The three lowest ³D° levels of O⁶⁺, with the nucleus screened at κ = 0.015

Two electrons move in continuous space around a fixed nucleus of charge 8. In atomic units,
H = p₁²/2 + p₂²/2 − 8exp(−0.015r₁)/r₁ − 8exp(−0.015r₂)/r₂ + 1/r₁₂.
The ³D° sector has L = 2, odd parity and antisymmetry in the positions of 1 and 2. It has no s orbitals, so its continuum starts at E∞, the screened 2p energy of O⁷⁺. Enclose its lowest levels E₁ ≤ E₂ ≤ E₃, relative to the binding energies Bₖ = E∞ − Eₖ, taking the bound on E₄ from a homotopy.

Bounds and the final ranges are rounded outwards (lower ends down, upper ends up), but Ritz values along the path to the nearest. Gaps, shortfalls and margins come from the printed numbers, unless stated otherwise.

The start. Dropping 1/r₁₂ leaves H(0), two electrons in −8exp(−0.015r)/r. Counting nodes in interval arithmetic gives −7.880560410 ≤ E∞ ≤ −7.880560409. Every other orbital with l ≥ 1 lies above −3.5, and twice that exceeds E∞, so below E∞ one electron stays in 2p. Screening raises a level by between 0 and 0.12:
orbital | Coulomb | screened ≥ | Coulomb + 0.12
3d | −3.55556 | −3.43678 | −3.43556
4d | −2.00000 | −1.88235 | −1.88000
5d | −1.28000 | −1.16381 | −1.16000
6d | −0.88889 | −0.77446 | −0.76889
7d | −0.65306 | −0.54065 | −0.53306
8d | −0.50000 | −0.38991 | −0.38000
9d | −0.39506 | −0.28749 | −0.27506
10d | −0.32000 | −0.21515 | −0.20000
11d | −0.26446 | −0.16252 | −0.14446
Adding E∞, the lowest ³D° levels of H(0) are at least −11.3174 (2p3d), −9.7630 (2p4d), −9.0444 (2p5d), −8.6551 (2p6d), −8.4213 (2p7d), −8.2705 (2p8d), −8.1681 (2p9d), −8.0958 (2p10d) and −8.0431 (2p11d).

The homotopy. H(t) = H(0) + t/r₁₂ increases with t, so a lower bound on a level holds for all later t. Each step picks a t at which level j is still under the known bound ρ on level j + 1, and bounds level j by Temple's inequality, Eⱼ ≥ ⟨H⟩ − σ²/(ρ − ⟨H⟩), for a function of 165 terms with variance σ². It starts from H(0)'s level 6, and rounds each bound down:
t | known | ⟨H(t)⟩ | σ² | new
1 | E₆ ≥ −8.2705 | −8.27268 | 2.75e-6 | E₅ ≥ −8.274
1 | E₅ ≥ −8.274 | −8.45300 | 1.05e-5 | E₄ ≥ −8.4531
So the index falls from 6 to 4, and that level's Ritz value at t = 1 is −8.4530.

The lowest Ritz values along the path, in the homotopy's space of 165 terms:
t | E₁ | E₂ | E₃ | E₄ | E₅
0 | −11.3173 | −9.7629 | −9.0444 | −8.6550 | −8.4212
0.25 | −11.1111 | −9.6457 | −8.9687 | −8.6022 | −8.3824
0.5 | −10.9106 | −9.5317 | −8.8952 | −8.5510 | −8.3447
0.75 | −10.7157 | −9.4208 | −8.8238 | −8.5013 | −8.3081
1 | −10.5265 | −9.3131 | −8.7546 | −8.4530 | −8.2727

Temple and Lehmann. Take the bound on E₄ as ρ = −8.4531. No level lies between E₃ and ρ, so (H − E₃)(H + 8.4531) ≥ 0. Any ψ with ⟨H⟩ < −8.4531 and variance σ² then gives E₃ ≥ ⟨H⟩ − σ²/(−8.4531 − ⟨H⟩). Temple's bound uses the third Rayleigh–Ritz function, and Lehmann's the function that maximizes the right-hand side, among
ψ = [Aw₂P(Ω) + Aw₁P(Ω − 2)] exp(−4r₁ − 1.8r₂) + Aw₂P(Ω − 2) exp(−6r₁ − 6r₂) − (1 ↔ 2),
where wⱼ = xⱼ + iyⱼ, A = w₁z₂ − z₁w₂, and each P(n) is any polynomial of degree n in r₁, r₂, r₁₂ (absent for n < 0). The table gives the Ritz upper bound, that function's variance, the two lower bounds, and the gap from Lehmann to Ritz.
Ω | terms | Ritz | σ² | Temple | Lehmann | gap/B₃ | seconds
1 | 4 | −3.98 | 27.8 | – | – | – | 0.07
2 | 12 | −8.5514 | 0.662 | −15.3 | −9.33 | 0.89 | 0.3
3 | 28 | −8.7356 | 0.0931 | −9.07 | −8.786 | 0.058 | 0.6
4 | 55 | −8.7531 | 0.0122 | −8.794 | −8.7559 | 0.0032 | 1
5 | 96 | −8.75447 | 8.67e-4 | −8.7574 | −8.75462 | 1.7e-4 | 2
6 | 154 | −8.7545480 | 4.35e-5 | −8.75470 | −8.7545543 | 7.2e-6 | 5
Up to Ω = 1 the Ritz value exceeds −8.4531, so no lower bound is given. Interval arithmetic certifies −8.7545543 ≤ E₃ ≤ −8.7545480, and the upper bound gives the scale B₃ ≈ 0.8740.

A certificate of 10 terms:
ψ = (1 + 0.175r₁₂ − 0.794r₂² − 0.134r₂r₁₂ + 0.228r₂³ + 0.0111r₂r₁₂²) Aw₂ exp(−4r₁ − 1.8r₂) + (0.101 − 0.038r₂) Aw₁ exp(−4r₁ − 1.8r₂) + (2.39r₂ + 2.34r₁) Aw₂ exp(−6r₁ − 6r₂) − (1 ↔ 2)
has ⟨H⟩ ≈ −8.7243 and σ² ≈ 0.0193. Subtracting 0.0193/0.2712 gives E₃ ≥ −8.796, which is 0.047 B₃ short of the upper bound. Refitting without each term in turn, with unrounded coefficients, multiplies the shortfall by 11, 2.0, 13, 1.7, 14, 1.4, 1.5, 1.2, 1.6, 1.5.

What mattered for E₃. With the space at Ω = 5 restricted in one way at a time, the unrounded bounds lie this far from the unrounded Ritz value at Ω = 6, in units of B₃:
restriction | terms | Ritz above | Lehmann below
full space | 96 | 7.8e-5 | 7.9e-5
without exp(−6r₁ − 6r₂) | 76 | 2.1e-4 | 4.3e-4
no r₁₂ in P | 41 | 7.3e-4 | 0.025
even powers of r₁₂ in P | 60 | 1.7e-4 | 0.010
P linear in r₁₂ | 68 | 8.5e-5 | 8.5e-4
P quadratic in r₁₂ | 84 | 7.9e-5 | 1.1e-4
only the factor Aw₂ | 76 | 1.0e-4 | 1.5e-4

Level 2. The lower bound on E₃, rounded down, now serves as ρ = −8.755, with
ψ = [Aw₂P(Ω) + Aw₁P(Ω − 2)] exp(−4r₁ − 2.3r₂) + Aw₂P(Ω − 2) exp(−6r₁ − 6r₂) − (1 ↔ 2).
Ω | terms | Ritz | σ² | Temple | Lehmann | gap/B₂ | seconds
1 | 4 | −9.03 | 0.663 | −11.5 | −10.6 | 1.1 | 0.09
2 | 12 | −9.289 | 0.123 | −9.52 | −9.349 | 0.042 | 0.3
3 | 28 | −9.3116 | 0.0137 | −9.337 | −9.3144 | 0.0020 | 0.6
4 | 55 | −9.31305 | 8.59e-4 | −9.3146 | −9.31320 | 1.0e-4 | 1
5 | 96 | −9.3131072 | 3.50e-5 | −9.313170 | −9.3131151 | 5.5e-6 | 2
6 | 154 | −9.31310887 | 1.21e-6 | −9.3131111 | −9.31310938 | 3.6e-7 | 5
At Ω = 2, by the unrounded values, Lehmann gives up about 0.014 in ⟨H⟩ to cut σ² from 0.123 to 0.0383. So −9.31310938 ≤ E₂ ≤ −9.31310887, and the upper bound gives the scale B₂ ≈ 1.433.

A certificate of 9 terms:
ψ = (1 − 0.28r₂ + 0.08r₁₂ − 0.12r₁r₂ + 0.12r₁r₁₂ − 0.02r₁₂² − 0.13r₂³ + 0.067r₁r₂² − 0.066r₁r₂r₁₂) Aw₂ exp(−4r₁ − 2.3r₂) − (1 ↔ 2)
has ⟨H⟩ ≈ −9.30469 and σ² ≈ 0.00799. Subtracting 0.00799/0.54969 gives E₂ ≥ −9.3193, which is 0.0043 B₂ short of the upper bound. Refitted without each term in turn, the shortfall grows by factors of 55, 5.1, 2.0, 2.1, 2.2, 1.6, 150, 1.8, 1.9.

Where the slack in E₂ is. By quadrature, each range of the larger distance holds these shares of the Ritz function's probability and variance:
max(r₁, r₂) | probability at Ω = 5 | σ² at Ω = 2 | σ² at Ω = 5
below 0.2 | < 0.1% | 2.8% | 22.9%
0.2 to 0.9 | 5.4% | 63.0% | 41.4%
0.9 to 3 | 42.5% | 25.9% | 21.4%
3 to 8 | 52.1% | 8.3% | 13.8%
above 8 | < 0.1% | < 0.1% | 0.5%

Level 1. The lower bound on E₂, rounded down, now serves as ρ = −9.32, with
ψ = [Aw₂P(Ω) + Aw₁P(Ω − 2)] exp(−4r₁ − 3r₂) + Aw₂P(Ω − 2) exp(−6r₁ − 6r₂) − (1 ↔ 2).
Ω | terms | Ritz | σ² | Temple | Lehmann | gap/B₁ | seconds
0 | 1 | −10.33 | 0.689 | −11.02 | −11.02 | 0.26 | 0.07
1 | 4 | −10.5117 | 0.0864 | −10.585 | −10.546 | 0.013 | 0.08
2 | 12 | −10.52599 | 0.00573 | −10.5308 | −10.5271 | 4.2e-4 | 0.4
3 | 28 | −10.526483 | 3.16e-4 | −10.52675 | −10.526567 | 3.2e-5 | 0.7
4 | 55 | −10.5264958 | 1.79e-5 | −10.526511 | −10.5265057 | 3.7e-6 | 1
5 | 96 | −10.5264961 | 2.08e-6 | −10.5264979 | −10.5264975 | 5.3e-7 | 2
So −10.5264975 ≤ E₁ ≤ −10.5264961, and the upper bound gives the scale B₁ ≈ 2.646.

A certificate of 8 terms:
ψ = (1 + 0.42r₂ + 0.19r₁₂ + 0.21r₂² − 0.089r₁r₂ + 0.088r₁r₁₂ − 0.029r₁₂² + 0.06r₂³) Aw₂ exp(−4r₁ − 3r₂) − (1 ↔ 2)
has ⟨H⟩ ≈ −10.525996 and σ² ≈ 0.00145. Subtracting 0.00145/1.205996 gives E₁ ≥ −10.52720, which is 2.7e-4 B₁ short of the upper bound. Refitted without each term in turn, the shortfall grows by factors of 130, 6.3, 11, 2.0, 3.5, 3.7, 2.5, 1.4.

Uncertified moments of three trial functions for E₁, where a cusp is the mean logarithmic slope of ψ/A at contact:
function | Ritz, Ω = 2 | Lehmann, Ω = 2 | Ritz, Ω = 5
⟨r₁⟩ = ⟨r₂⟩ | 1.048 | 1.032 | 1.052
⟨r₁₂⟩ | 1.576 | 1.543 | 1.582
⟨1/r₁₂⟩ | 0.7468 | 0.7607 | 0.7454
cusp in r₁ (Kato's value: −4) | −4.004 | −4.000 | −3.999

What the starting level buys:
start at t = 0 | steps in t | E₄ ≥ | margin over E₃'s upper bound, in B₃
E₄ ≥ −8.6551 | none | −8.6551 | 0.11
E₅ ≥ −8.4213 | 1 | −8.4532 | 0.34
E₆ ≥ −8.2705 | 1, 1 | −8.4531 | 0.34
E₇ ≥ −8.1681 | 0.885, 1, 1 | −8.4531 | 0.34
E₈ ≥ −8.0958 | 0.785, 1, 1, 1 | −8.4531 | 0.34
E₉ ≥ −8.0431 | 0.705, 1, 1, 1, 1 | −8.4531 | 0.34

What follows. One unit of energy is about 27.211 eV, and the approximate values come from the lower ends. The last 2 columns show how far each lower bound falls short of the best upper one, divided by that level's scale.
k | Bₖ | ≈ Bₖ in eV | H(0) | Lehmann
1 | 2.6459356 to 2.6459371 | 72.0 | 0.30 | 5.3e-7
2 | 1.43254846 to 1.43254898 | 39.0 | 0.31 | 3.6e-7
3 | 0.8739875 to 0.8739939 | 23.8 | 0.33 | 7.2e-6
The fourth ³D° level is bound by at most 0.58.